Density-matrix conditions for a 10-site piece of the triangular lattice in the attractive Hubbard model

The sites, with one orbital each, lie on a triangular grid:

 1   2   3   4
   5       6   7
         8   9  10

The 15 nearest-neighbour bonds are 1–2–3–4, 6–7, 8–9–10, 1–5, 2–5, 3–6, 4–6, 4–7, 6–8, 6–9, 7–9 and 7–10. The Hamiltonian is H = −t Σ hᵢⱼ + U Σ nᵢ↑nᵢ↓, where hᵢⱼ = Σσ (c†ᵢσ cⱼσ + h.c.) hops along a bond. Here t = 1 and U = −2, so energies are in units of t.

We bound E₀, the lowest energy of this finite lattice model with eight electrons and any spin, by minimizing ⟨H⟩ under conditions that every two-electron density matrix obeys. The dual solutions are verified in interval arithmetic.

Bounds are rounded outwards (lower ones down, upper ones up, after a tiny safety margin that can shift even round values). Gaps, gains and their percentages come from the printed numbers.

The one-electron levels are −3.472, −2.181, −1.239, −0.618, 0.249, 1, 1.216, 1.365, 1.618 and 2.062, so eight free electrons close a shell below a gap of 0.867. The best determinant found gives E₀ ≤ −18.3714 and a Lanczos vector of spin 0 over 44,100 determinants gives E₀ ≤ −18.8754, a correlation energy of 0.5040.

Averaged over spin rotations and the symmetry (1↔5), the one- and two-electron density matrices have 1883 distinct entries, which fix ⟨H⟩ and are tied by ⟨Σnᵢ⟩ = 8 and ⟨c†c(Σnᵢ − 8)⟩ = 0. Condition D asks for ⟨A†A⟩ ≥ 0 for every combination A of products cc, which gives blocks of 55 singlet and 45 triplet pairs. Alone, it lets all 28 electron pairs take the ground state of two electrons with the one-body terms divided by 7. That energy is at least −2.1818 for a singlet and −0.8076 for a triplet, so E₀ ≥ 28×(−2.1818) = −61.0904. This puts 4.37 electrons in one orbital.

Q does the same for c†c†, and G for c†c less a constant, with 100 charge and 100 spin operators. T1 and T2 ask for ⟨A†A + AA†⟩ ≥ 0 with A made of ccc or of c†cc, in which three-electron terms cancel. Here their terms lie on at most two sites or on one of the 23 connected triples. Symmetry splits the blocks further.

conditions | largest block | seconds | E₀ ≥ | gap/correlation energy
DQ | 46 | 2.6 | −58.147 | 7792%
DG | 82 | 4.7 | −19.015 | 28%
DQG | 82 | 5.9 | −18.9853 | 22%
DQG + T1 | 116 | 9.1 | −18.9643 | 18%
DQG + T2 terms within a bond | 90 | 7.5 | −18.9849 | 22%
DQG + T2 terms on any two sites | 228 | 9.3 | −18.9528 | 15%
DQG + T1 + T2 | 357 | 30 | −18.9085 | 6.6%

The optima found violate the missing conditions by these lowest eigenvalues, for A with a unit vector of coefficients over distinct products of spin orbitals.

optimum | Q (singlet, triplet) | G (charge, spin) | T1 (spin ½, 3/2) | T2 (spin ½, 3/2)
D | −1.9, −1.9 | −7.4, −13 | −2.4, −2.4 | −13, −13
DQ | imposed | −3.0, −3.0 | −0.46, −0.30 | −3.0, −3.0
DG | −0.018, ≈ 0 | imposed | −0.013, −0.0037 | −0.020, −0.0094
DQG | imposed | imposed | −0.011, −0.0023 | −0.017, −0.011
DQG + T1 | imposed | imposed | imposed | −0.0085, −0.0059

A most violated T2 operator at the DQG optimum has 4%, 59% and 37% of its weight on one, two and three sites. Of the 0.0768 that T1 and T2 gain together, T1 alone brings 27% and T2 within bonds 1%. Taking one block out of DQG lowers its unrounded bound by 38.712 for G's spin block, 0.029 for Q's singlets, 0.029 for G's charge block, 0.012 for D's singlets and 0.008 for D's triplets, and by under 0.001 for Q's triplets. Some of the uncertified optimal moments compare with the symmetry-averaged trial state's as follows.

moment | DQ | DQG | all five | trial state
⟨n₁⟩ | 0.831 | 0.642 | 0.644 | 0.642
⟨n₂⟩ | 0.782 | 0.740 | 0.736 | 0.732
⟨n₃⟩ | 0.830 | 0.779 | 0.788 | 0.780
⟨n₄⟩ | 0.809 | 0.792 | 0.788 | 0.789
⟨n₆⟩ | 0.680 | 0.701 | 0.693 | 0.688
⟨n₁↑n₁↓⟩ | 2.888 | 0.159 | 0.158 | 0.156
⟨n₂↑n₂↓⟩ | 2.699 | 0.194 | 0.187 | 0.184
⟨n₃↑n₃↓⟩ | 2.861 | 0.222 | 0.216 | 0.209
⟨n₄↑n₄↓⟩ | 2.793 | 0.224 | 0.215 | 0.210
⟨n₆↑n₆↓⟩ | 2.324 | 0.178 | 0.160 | 0.153
⟨h₁₂⟩ | 0.175 | 1.214 | 1.218 | 1.224
⟨h₁₅⟩ | 0.189 | 1.220 | 1.228 | 1.230
⟨h₂₃⟩ | 0.248 | 0.653 | 0.646 | 0.626
⟨h₃₄⟩ | 0.171 | 1.250 | 1.271 | 1.287
⟨h₃₆⟩ | 0.189 | 0.887 | 0.899 | 0.901
⟨S₁·S₂⟩ | −0.012 | −0.111 | −0.113 | −0.115
⟨S₁·S₅⟩ | −0.013 | −0.112 | −0.115 | −0.116
⟨S₂·S₃⟩ | −0.027 | −0.030 | −0.034 | −0.033
⟨S₃·S₄⟩ | −0.012 | −0.110 | −0.114 | −0.118
natural occupation 3 | 1.000 | 1.923 | 1.928 | 1.938
natural occupation 4 | 1.000 | 1.896 | 1.905 | 1.923
natural occupation 5 | 0.890 | 0.085 | 0.084 | 0.069
natural occupation 6 | 0.736 | 0.054 | 0.051 | 0.046

As the electron number N varies, the first three rungs give these lower bounds.

N | best determinant | trial spin | E₀ ≤ | DQ | DG | DQG | last gap/correlation energy
4 | −12.2690 | 0 | −12.4898 | −16.177 | −12.5036 | −12.4967 | 3.1%
5 | −13.833 | 1/2 | −14.089 | −23.651 | −14.232 | −14.207 | 46%
6 | −15.736 | 0 | −16.142 | −33.199 | −16.195 | −16.185 | 11%
7 | −16.739 | 1/2 | −17.167 | −44.733 | −17.524 | −17.470 | 71%
8 | −18.3714 | 0 | −18.8754 | −58.147 | −19.015 | −18.9853 | 22%
9 | −18.903 | 1/2 | −19.373 | −73.319 | −19.819 | −19.713 | 72%
10 | −19.791 | 0 | −20.339 | −90.001 | −20.575 | −20.498 | 29%